Bazley's bounds for a two-electron quantum dot

Two electrons in ℝ² have H = ½(p₁² + p₂² + r₁² + r₂²) + V in oscillator units, with V = 2/r at distance r. In effective atomic units that is ω = 1/4. E is the second level with relative angular momentum 3 (a triplet) and an unexcited centre of mass.

Bounds are rounded outwards (lower ones down, upper ones up). Gaps and other percentages come from the printed numbers.

Write the state as f(r) times the free r³ exp(−r²/4). On f, H = 5 + K + V, and means ⟨…⟩ have the weight r⁷ exp(−r²/2). Here Krᵏ = k rᵏ − k(k + 6) rᵏ⁻², so Kr² = −16 + 2r² and Kr⁴ = −40r² + 4r⁴. ⟨Krᵏ⟩ = 0 and ⟨r⟩ = μ = (35/16)√(π/2) ≈ 2.741625 give ⟨r⁻¹⟩ = (1/7)μ, ⟨r²⟩ = 8, ⟨r³⟩ = 9μ, ⟨r⁴⟩ = 80, ⟨r⁵⟩ = 99μ, ⟨r⁶⟩ = 960, ⟨r⁷⟩ = 1287μ, ⟨r⁸⟩ = 13440 and ⟨r⁹⟩ = 19305μ.

K has eigenfunctions f₀ = 1, f₁ = 1 − (1/8)r² and f₂ = 1 − (1/4)r² + (1/80)r⁴, at 0, 2 and 4, and ⟨f₁²⟩ = ⟨1 − (1/4)r² + (1/64)r⁴⟩ = 1 − 2 + 5/4 = 1/4 and ⟨f₂²⟩ = ⟨1 − (1/2)r² + (7/80)r⁴ − (1/160)r⁶ + (1/6400)r⁸⟩ = 1 − 4 + 7 − 6 + 21/10 = 1/10. If P projects on the first n, Schwarz's inequality gives Bazley's V ≥ P(PV⁻¹P)⁻¹P. K plus this smaller operator is an n × n matrix with all other levels untouched, so its levels are lower bounds. V⁻¹ = r/2 needs
⟨f₀|r|f₀⟩ = ⟨r⟩ = μ
⟨f₀|r|f₁⟩ = ⟨r − (1/8)r³⟩ = μ − (9/8)μ = −(1/8)μ
⟨f₁|r|f₁⟩ = ⟨r − (1/4)r³ + (1/64)r⁵⟩ = μ − (9/4)μ + (99/64)μ = (19/64)μ
⟨f₀|r|f₂⟩ = ⟨r − (1/4)r³ + (1/80)r⁵⟩ = μ − (9/4)μ + (99/80)μ = −(1/80)μ
⟨f₁|r|f₂⟩ = ⟨r − (3/8)r³ + (7/160)r⁵ − (1/640)r⁷⟩ = μ − (27/8)μ + (693/160)μ − (1287/640)μ = −(7/128)μ
⟨f₂|r|f₂⟩ = ⟨r − (1/2)r³ + (7/80)r⁵ − (1/160)r⁷ + (1/6400)r⁹⟩ = μ − (9/2)μ + (693/80)μ − (1287/160)μ + (3861/1280)μ = (173/1280)μ.
Normalized, V⁻¹ ≈ [[1.371, −0.3427, −0.05419], [−0.3427, 1.628, −0.4741], [−0.05419, −0.4741, 1.853]], which is inverted before rounding.
For n = 2, inverting and adding K gives [[0.7700, 0.1621], [0.1621, 2.6484]], with second eigenvalue 1.7092 + √(0.9392² + 0.1621²) ≈ 2.662 < 4, so E − 5 ≥ 2.662.
For n = 3, inverting and adding K gives [[0.7783, 0.1842, 0.0699], [0.1842, 2.7074, 0.1864], [0.0699, 0.1864, 4.5895]], with second eigenvalue 2.705 < 6, so E − 5 ≥ 2.705.

From above, ⟨1/r − (1/8)r⟩ = (1/7)μ − (1/8)μ = (1/56)μ and ⟨1/r − (1/4)r + (1/64)r³⟩ = (1/7)μ − (1/4)μ + (9/64)μ = (15/448)μ give the Ritz matrix [[0.7833, 0.1958], [0.1958, 2.7344]], with second eigenvalue 1.75885 + √(0.97555² + 0.1958²) ≈ 2.754. Here are the bounds on E − 5, with gaps relative to V's shift of this level, about 0.719.
n | lower | upper | gap
2 | 2.662 | 2.754 | 13%
3 | 2.705 | 2.723 | 2.5%
4 | 2.7136 | 2.7202 | 0.92%
8 | 2.71860 | 2.71927 | 0.093%
16 | 2.719148 | 2.719213 | 0.0090%
32 | 2.7192036 | 2.7192098 | 0.00086%
The last step divides the gap by 0.0090/0.00086 ≈ 10 ≈ 2^3.3, and 95% of the rest is the lower bound's, measured from the middle of the final enclosure. Even functions miss the cusp f′(0)/f(0) = 2/7. Inner projections and Rayleigh–Ritz on 6 powers of r, odd ones included (20 ms), give 2.7192095188 ≤ E − 5 ≤ 2.7192095217. Altogether 7.7192095188 ≤ E ≤ 7.7192095217.